Magnetization steps of spins 3/2 on a pentagonal antiprism

All 10 sites have spin s = 3/2. H = Σ J Sᵢ·Sⱼ over 20 bonds:
J = 3 on 1–2, 1–5, 2–3, 3–4, 4–5, 6–7, 6–10, 7–8, 8–9, 9–10
J = 1 on 1–6, 1–7, 2–7, 2–8, 3–8, 3–9, 4–9, 4–10, 5–6, 5–10
Bound the lowest energy E(S) of each total spin. With M the total Sᶻ, which M are provably the ground state's in H − hM?

Bounds on E(S) are rounded outwards (lower ones down, upper ones up), and the largest ε is rounded up. Gaps, steps and percentages come from the printed numbers.

The polarized state has E(15) = 10×6.75 + 10×2.25 = 90. A magnon Σ uᵢS⁻ᵢ lowers this by ε if εuᵢ = Σⱼ J sⱼ(uᵢ − uⱼ). Here Σⱼ J sⱼ is 12 on every site, which leads to ε(ε − 6)(ε² − 27ε + 549/4)²(ε² − 30ε + 855/4)² = 0. The largest ε is the top root of ε² − 27ε + 549/4, just under 20.2083 (2-fold). With each spin split into 2s spins 1/2, magnons are bosons whose hard cores and SᶻSᶻ repulsion (J > 0) only raise the energy, so E(15 − k) ≥ 90 − 20.2083k, and ε is the saturation field.

For S = 2, split H − 2.25M into solvable pieces and their symmetry images, whose minima add up to a lower bound. S(A) sums the spins on the sites A, and a ⊗ b → c gives the sizes of two spins and of their sum. M′ is a piece's own M:
  1.25 S₁·S(2,5) is least at 3/2 ⊗ 3 → 3/2: 1.25×(−6) = −7.5 [10 images]
  0.25 S(1,2,7)² − 0.75M′ is least at spin 1/2: 0.25×0.75 − 0.75×(1/2) = −0.1875 [10 images]
Bonds in several pieces get their full J: 2×1.25 + 0.5 = 3 on 1–2; 2×0.5 = 1 on 1–6 (and bonds equivalent by symmetry). The pieces' fields total 3×0.75 = 2.25 on every site. Subtract the squares' s(s+1) terms, 28.125. The sum is −10×7.5 − 10×0.1875 − 28.125 = −105, so at M = S, E(S) ≥ −105 + 2.25S.

A moment bound minimizes ⟨H⟩ requiring only ⟨O†O⟩ ≥ 0 for spin polynomials O of a given degree (at degree 3, scalars and vectors on connected sites), and that S² acts as S(S+1) in the moments used. From degree 2 it also uses two facts about a sector's lowest state: ⟨[H, Sᵢ·Sⱼ×Sₖ]⟩ = 0, and ⟨[O, [H, O]]⟩ ≥ 0 for O = Σ c Sᵢ·Sⱼ. At S = 2 the sizes are 5 (<0.1 s), 76 (<0.1 s) and 517 (0.6 s) moments. Certified bounds on E(S), with the pieces retuned for each S:
S | multiplets | magnons ≥ | pieces ≥ | degree 1 ≥ | degree 2 ≥ | degree 3 ≥ | trial ≤
14 | 9 | 69.79 | 68.25 | 38.85 | 68.72 | 69.71 | 69.80
13 | 45 | 49.58 | 46.50 | 19.99 | 48.84 | 50.07 | 50.66
12 | 165 | 29.37 | 24.75 | 2.48 | 30.34 | 31.77 | 32.77
11 | 485 | 9.16 | 4.00 | −13.69 | 13.25 | 14.83 | 16.11
10 | 1197 | −11.05 | −16.25 | −28.51 | −2.46 | −0.78 | 0.75
9 | 2553 | −31.25 | −31.50 | −41.98 | −16.78 | −15.06 | −13.32
8 | 4785 | −51.46 | −46.25 | −54.11 | −29.70 | −27.99 | −26.09
7 | 7965 | −71.67 | −60.00 | −64.89 | −41.21 | −39.55 | −37.55
6 | 11,845 | −91.88 | −73.75 | −74.32 | −51.31 | −49.71 | −47.68
5 | 15,753 | −112.09 | −87.50 | −82.40 | −59.96 | −58.46 | −56.48
4 | 18,657 | −132.30 | −94.75 | −89.14 | −67.16 | −65.78 | −63.91
3 | 19,425 | −152.50 | −98.25 | −94.52 | −72.85 | −71.64 | −70.01
2 | 17,225 | −172.71 | −100.50 | −98.57 | −77.08 | −76.01 | −74.73
1 | 11,925 | −192.92 | −101.25 | −101.26 | −79.88 | −78.89 | −78.01
0 | 4269 | −213.13 | −101.25 | −102.61 | −81.25 | −80.29 | −79.64

Relative to the spectrum's width, about 90 + 79.64 = 169.64, the worst gaps to the trial energies are 79% for magnons (at S = 0), 18% for pieces (at S = 5), 18% for degree 1 (at S = 14), 2.2% for degree 2 (at S = 7) and 1.2% for degree 3 (at S = 6).

M = S is lowest wherever its trial energy − hS is below the lower bound − hS′ of every other spin S′. That proves these steps below saturation:
  M = 0 between h = 0 and −78.89 + 79.64 = 0.75
  M = 13 between h = 50.66 − 31.77 = 18.89 and 69.79 − 50.66 = 19.13
  M = 14 between h = 69.8 − 50.07 = 19.73 and 90 − 69.8 = 20.2
The widest of these, at M = 0, spans 3.7% of the saturation field. The table leaves M = 1, 2, 3, 4, 5, 6, 7, 8, 9, 10, 11 and 12 undecided.